Closed-walk bounds for the Γ-matrix Kitaev model on a bond-depleted checkerboard lattice, K = (1, 1, 1, 1)

Spins 3/2, each with five anticommuting Hermitian matrices Γ that square to 1, sit on an infinite checkerboard lattice with 1/3 of its bonds removed. Its 2D cell has four sites (A1, A2, B, C), and B(1,0) is B shifted by (1,0) cells. Each cell's eight bonds form four symmetry classes:
class 1, K₁ = 1: A1–B, A2–B (making three-site paths)
class 2, K₂ = 1: A1–B(1,0), A2–B(1,0) (making three-site paths)
class 3, K₃ = 1: A1–C, A2–C(0,1) (making three-site paths)
class 4, K₄ = 1: A1–A1(1,0), A2–A2(1,0) (making chains)
A site uses a different Γ for each of its bonds in H = Σ K ΓᵢΓⱼ. Bound the ground-state energy per site, e, without assuming a flux sector.

Bounds are rounded outwards (lower ones down, upper ones up), and any percentage after “over” down. Gaps come from the printed bounds.

Kitaev's mapping turns H into free Majorana fermions with conserved bond signs uᵢⱼ = −uⱼᵢ = ±1. For the best signs, e = −⟨|ε|⟩/2, averaged over the eigenvalues ε of Mᵢⱼ = iKuᵢⱼ. Row sums show |ε| ≤ 5. The moments μₙ = ⟨εⁿ⟩ count closed walks, and odd loops cancel against their reverses. Let w₁, w₂, w₃, w₄, w₅, w₆, w₇ be the mean product of iu around these loops, from −1 (π flux) to 1:
w₁: A1–B–A2–B(1,0), one square a cell
w₂: A1–B–A2(−1,0)–A2–B(1,0)–A1(1,0), two hexagons a cell
w₃: A1–B–A2(−1,0)–A2–A2(1,0)–B(1,0), two hexagons a cell
w₄: A1–B–A2–A2(1,0)–B(1,0)–A1(1,0), one hexagon a cell
w₅: A1–B–A2–A2(1,0)–B(2,0)–A1(1,0), one hexagon a cell
w₆: A1–A1(1,0)–B(2,0)–A2(1,0)–A2–B(1,0), one hexagon a cell
w₇: A1–C–A2(0,−1)–A2(1,−1)–C(1,0)–A1(1,0), one hexagon a cell
With ΣK² = 5 at A1, 4 at B and 2 at C,
  μ₂ = 4
  μ₄ = 31 + 2w₁
  μ₆ = 286 + 42w₁ + 6w₂ + 6w₃ + 3w₄ + 3w₅ + 3w₆ + 3w₇
  μ₈ = 2859 + 668w₁ + 160w₂ + 160w₃ + 80w₄ + 88w₅ + 80w₆ + 72w₇ + 80v
where −1 ≤ v ≤ 1 averages the 19 further loops a cell that 8 steps can trace.

Cauchy–Schwarz gives e ≥ −√μ₂/2 ≥ −1.0000. An even polynomial that touches t = |ε| from above at 3/2 and 3 uses more:
  8019 + 6075t² − 432t⁴ + 16t⁶ − 13122t = (2t − 3)²(t − 3)²(99 + 36t + 4t²) ≥ 0.
Averaging gives 13122⟨|ε|⟩ ≤ 23503 − 192w₁ + 96w₂ + 96w₃ + 48w₄ + 48w₅ + 48w₆ + 48w₇, which is at most 24079, at w₁ = −1, w₂ = 1, w₃ = 1, w₄ = 1, w₅ = 1, w₆ = 1 and w₇ = 1. So e ≥ −24079/26244 > −0.9176.

For a trial sector, take u = 1 along each bond as listed, but −1 on A1–B, repeated in every cell. Then w₁ = −1, w₂ = 1, w₃ = 1, w₄ = 1, w₅ = −1, w₆ = 1 and w₇ = 1, and this sector has μ₄ = 29 and μ₆ = 262. Hölder's inequality gives e ≤ −√(μ₂³/μ₄)/2 ≤ −0.7427, and polynomials under |ε| of degree 8, 12 and 60 give −0.8275, −0.8480 and −0.8736. An uncertified band sum is −0.8749.

Any even polynomial above |ε| on [0, 5] bounds e from below once every loop is given its worst flux. A linear program picks one of each degree, and Sturm's theorem checks it. An entry keeps the bound of an earlier polynomial, of the same or a lower degree, where that is higher. The last two columns describe the uncertified optimum, and like the gap they use the loop relations.
degree | loop types | e ≥ | with loop relations | relative gap to −0.8736 | touches at t | w₁, w₂, w₃, w₄
2 | 0 | −1.0000 | −1.0000 | 14% | 2.0 | –
4 | 1 | −0.9647 | −0.9647 | 10% | 1.8, 5.0 | −1
6 | 7 | −0.9157 | −0.9116 | 4.3% | 1.3, 3.1 | −1, 1, 1, 1
8 | 20 | −0.9124 | −0.9067 | 3.8% | 1.2, 3.0, 5.0 | −1, 1, 1, 1
10 | 64 | −0.9052 | −0.8916 | 2.1% | 0.9, 2.3, 3.4 | −1, 1, 1, 1
12 | 262 | −0.9052 | −0.8898 | 1.9% | 0.8, 2.2, 3.3, 5.0 | −1, 1, 1, 1
Loops of types 1 and 4 merge into one of type 5, whose sign is their product. That relation requires −w₁ + w₄ + w₅ ≤ 1. Without the relations, the optimum at degree 6 has w₁ = −1, w₄ = 1 and w₅ = 1, which makes the left side 3.

The best lower bound is the table's entry for degree 12 with loop relations, from a separate polynomial that isn't printed. So −0.8898 ≤ e ≤ −0.8736. At degree 12 with the loop relations, w₁ ≥ 0.39 would force e ≥ −0.8735, so over 30% of those squares have π flux. The 0.0162 between the bounds is too wide for this energy argument to fix the sign of w₁, w₂ or w₃. Only w₁, w₂ and w₃ were tested in this way.